Building the Kantorovich potential of four electrons on 12 sites of a square lattice

A finite lattice model has four electrons, at most one per site. The sites are A (1,0), B (1,1), C (2,1), D (3,1), E (0,2), F (1,2), G (3,2), H (0,3), J (1,3), K (2,3), L (3,3), M (2,4):

    A
    B C D
  E F   G
  H J K L
      M

The softened Coulomb pair energy 120/√(r² + 2) is rounded to w = 69, 60, 49, 45, 38, 36, 35, 31, 28 at squared distances r² = 1, 2, 4, 5, 8, 9, 10, 13, 17. The mean occupations are ρ = A 0.4, B 0.2, C 0.4, D 0.4, E 0.2, F 0.2, G 0.4, H 0.6, J 0.4, K 0.2, L 0.2, M 0.4. A plan is a mixture of configurations (lists of occupied sites) with these means, and V is the least mean repulsion of any plan. No quantum state with these occupations has less.

The pair energies are
   B  C  D  E  F  G  H  J  K  L  M
A 69 60 45 45 49 38 35 36 35 31 28
B    69 49 60 69 45 45 49 45 38 35
C       69 45 60 60 38 45 49 45 36
D          35 45 69 31 38 45 49 35
E             69 36 69 60 45 35 38
F                49 60 69 60 45 45
G                   35 45 60 69 45
H                      69 49 36 45
J                         69 49 60
K                            69 69
L                               60

Given any potential u on the sites, call a configuration's repulsion minus its sum of u its net energy. If c is the lowest of the 495 net energies, averaging gives V ≥ c + Σ u_i ρ_i. Start from the Hartree potential Σ_{j≠i} w_ij ρ_j, rounded: u = A 150, B 196, C 184, D 166, E 187, F 211, G 176, H 153, J 190, K 204, L 180, M 158. The lowest is BEKL, with c = 292 − 196 − 187 − 204 − 180 = −475, so V ≥ −475 + 697 = 222.

If every lowest configuration has at most k electrons in a set S, but ρ(S) > k, raising u on S by δ gains δ(ρ(S) − k), until a fuller configuration ties. Each step scans many sets for an S with a large gain. It lists the configurations that are lowest, then one that ties with them soonest and its present net energy.
1. S = AHM has ρ = 1.4 but gets none from BEKL. AEKL has 1 there, at 260 − 150 − 187 − 204 − 180 = −461, so δ = 14. Now u = (164, 196, 184, 166, 187, 211, 176, 167, 190, 204, 180, 172), c = −475, V ≥ 241.6.
2. S = CHJ has ρ = 1.4 but gets none from AEKL, BEKL. BDHK has 1 there, at 264 − 196 − 166 − 167 − 204 = −469, so δ = 6. Now u = (164, 196, 190, 166, 187, 211, 176, 173, 196, 204, 180, 172), c = −475, V ≥ 250.
3. S = ACDGHJM has ρ = 3 but gets at most 2 from AEKL, BDHK, BEKL. AEGM has 3 there, at 230 − 164 − 187 − 176 − 172 = −469, so δ = 6. Now u = (170, 196, 196, 172, 187, 211, 182, 179, 202, 204, 180, 178), c = −487, V ≥ 256.
4. S = CDGHJ has ρ = 2.2 but gets at most 2 from AEGM, AFGM, BDHK. CGHJ has 4 there, at 292 − 196 − 182 − 179 − 202 = −467, so δ = 20/2 = 10. Now u = (170, 196, 206, 182, 187, 211, 192, 189, 212, 204, 180, 178), c = −507, V ≥ 258.
5. S = ADFJM has ρ = 1.8 but gets 1 from BDHK, CGHJ. ADHK has 2 there, at 240 − 170 − 182 − 189 − 204 = −505, so δ = 2. Now u = (172, 196, 206, 184, 187, 213, 192, 189, 214, 204, 180, 180), c = −509, V ≥ 259.6.
6. S = F has ρ = 0.2 but gets none from ADHK, AGHJ, BDHK, BDHM, CGHJ. AFGJ has 1 there, at 286 − 172 − 213 − 192 − 214 = −505, so δ = 4. Now u = (172, 196, 206, 184, 187, 217, 192, 189, 214, 204, 180, 180), c = −509, V ≥ 260.4.
7. S = ACEM has ρ = 1.4 but gets at most 1 from ADHK, AFGJ, AGHJ, BDHK, BDHM, CGHJ, DFHM. ACJM has 3 there, at 265 − 172 − 206 − 214 − 180 = −507, so δ = 2/2 = 1. Now u = (173, 196, 207, 184, 188, 217, 192, 189, 214, 204, 180, 181), c = −510, V ≥ 260.8.

The lowest configurations can now be mixed into ρ, and such a plan attains the bound:
probability | configuration | repulsion | sum of u
0.2 | ADHK | 45 + 35 + 35 + 31 + 45 + 49 = 240 | 750
0.2 | AFGJ | 49 + 38 + 36 + 49 + 69 + 45 = 286 | 796
0.2 | BDHM | 49 + 45 + 35 + 31 + 35 + 45 = 240 | 750
0.2 | CEJL | 45 + 45 + 45 + 60 + 35 + 49 = 279 | 789
0.2 | CGHM | 60 + 38 + 36 + 35 + 45 + 45 = 259 | 769
Hence V = 0.2·240 + 0.2·286 + 0.2·240 + 0.2·279 + 0.2·259 = 260.8, which is 87.6 below the mean field, Σ_{i<j} w_ij ρ_i ρ_j = 348.4. Relative to that 87.6, the gap was 44% initially, 12% after step 2, 3.2% after step 4 and 0.46% after step 6.

Since c doesn't depend on ρ, the same u is a tangent bound for every other density:
charge moved | tangent bound | exact | an optimal plan
0.2 from B to K | 260.8 + 0.2·8 = 262.4 | 263.8 | 0.2 ADJK + 0.2 AGHK + 0.2 CEJL + 0.2 CGHM + 0.2 DFHM
0.2 from C to K | 260.8 − 0.2·3 = 260.2 | 261.6 | 0.2 AGHK + 0.2 AGJM + 0.2 BDHK + 0.2 CEJL + 0.2 DFHM
0.2 from D to F | 260.8 + 0.2·33 = 267.4 | 267.8 | 0.2 AFGM + 0.2 AGHJ + 0.2 BDHK + 0.2 CEJL + 0.2 CFHM
0.2 from E to D | 260.8 − 0.2·4 = 260 | 262 | 0.2 ADFM + 0.2 ADJL + 0.2 BDHK + 0.2 CGHJ + 0.2 CGHM